A one-dimensional cluster ABC with contact forces

The real line holds one particle A of mass 2, one particle B of mass 4 and one particle C of mass 1. H = Σpᵢ²/2mᵢ + Σgᵢⱼδ(xᵢ − xⱼ) over three pairs (ħ = 1), where g(AB) = −1, g(AC) = 1 and g(BC) = −2. Is ABC stable, and where is the bottom E of its spectrum?

Decimal bounds, including those on the margin of stability, are rounded outwards (lower ones down, upper ones up). Percentages come from the printed bounds.

A pair of reduced mass μ has the cusp exp(−κ|x|), with κ = −μg: κ(AB) = 1 × 4/3 = 4/3, κ(AC) = −1 × 2/3 = −2/3 and κ(BC) = 2 × 4/5 = 8/5. So AB is bound at −½ × 4/3 × 1 = −2/3 and BC is bound at −½ × 8/5 × 2 = −8/5.

Hall–Post: the internal kinetic energy is the sum of the pairs' relative ones with weights (mᵢ + mⱼ)/7, and each weight divides that pair's energy. Dropping the AC repulsion leaves E ≥ −(2/3)/(6/7) − (8/5)/(5/7) = −679/225 ≥ −3.0178.

Barta: E is at least the least Hψ/ψ of any positive ψ. The product ψ of the three cusps cancels every δ, and decays in each gap at the rate a = Σκ of the pairs spanning it. With vᵢ = −∂ᵢ ln ψ/mᵢ, the three orderings up to reflection have
ordering | a | v | Hψ/ψ = −Σ½mv² | probability
ABC | 2/3, 14/15 | −1/3, −1/15, 14/15 | −1/9 − 2/225 − 98/225 = −5/9 | 11/17
ACB | 2/3, 44/15 | −1/3, −34/15, 11/15 | −1/9 − 578/225 − 242/225 = −169/45 | 7/34
BAC | 44/15, 14/15 | −11/15, 1, 14/15 | −242/225 − 1 − 98/225 = −113/45 | 5/34
The least value, in ACB, proves E ≥ −169/45 ≥ −3.7556. The probabilities go as 1/Πa, and averaging gives E ≤ −383/255 ≤ −1.5019.

The v need not be a gradient. Squaring ∂ᵢ + mᵢvᵢ proves E ≥ −max Σ½mv² whenever the separation speeds of two neighbours, before and after their exchange, add up to at least −2g: 2 for AB, −2 for AC and 4 for BC. The optimum rounds to this, with v reversed and negated in mirror images.
ordering | v | Σ½mv²
ABC | −0.56, −0.15, 1.72 | 1.8378
ACB | −0.12, −1.65, 0.48 | 1.83645
BAC | −0.61, 0.98, 0.51 | 1.83465
In ABC, for instance, AB has 0.41 + 1.59 = 2 with BAC and BC has 1.87 + 2.13 = 4 with ACB. Hence E ≥ −1.8378.

For an upper bound, let the rate in a gap depend freely on the two groups that it separates: a = 0.72 for A–BC, 2.5 for B–AC and 1.4 for C–AB.
ordering | probability, rounded to sum to 1 | v | Σ½mv² | contacts Σga
ABC | 0.5411 | −0.36, −0.17, 1.4 | 1.167 | −0.72 − 2.8 = −3.52
ACB | 0.3030 | −0.36, −1.78, 0.625 | 2.495 | 0.72 − 5 = −4.28
BAC | 0.1559 | −0.625, 0.55, 1.4 | 2.064 | −2.5 + 1.4 = −1.1
The unrounded entries give E ≤ −1.6637, and sums of 3, 8 and 24 such functions give −1.6899, −1.7170 and −1.7202 (0.59 s).

Against E ≤ −1.7202, relative gaps are 75% for Hall–Post, 118% for Barta and 6.8% for the unrounded v, whose bound is −1.8367 (8 ms). Dropping the AC repulsion lowers that to −2.300. Uncertified, the optimum's multipliers (and the trial state) give probability 0.424 (0.504) to ABC, 0.383 (0.336) to ACB and 0.193 (0.160) to BAC, while ⟨δ⟩ is 0.95 (0.81) for AB, 0.19 (0.35) for AC and 1.46 (1.50) for BC.

Thresholds are −8/5 for A + BC, −2/3 for C + AB and 0 for B + AC. So ABC is stable, by at least 0.1202 and at most 0.2367, against A + BC.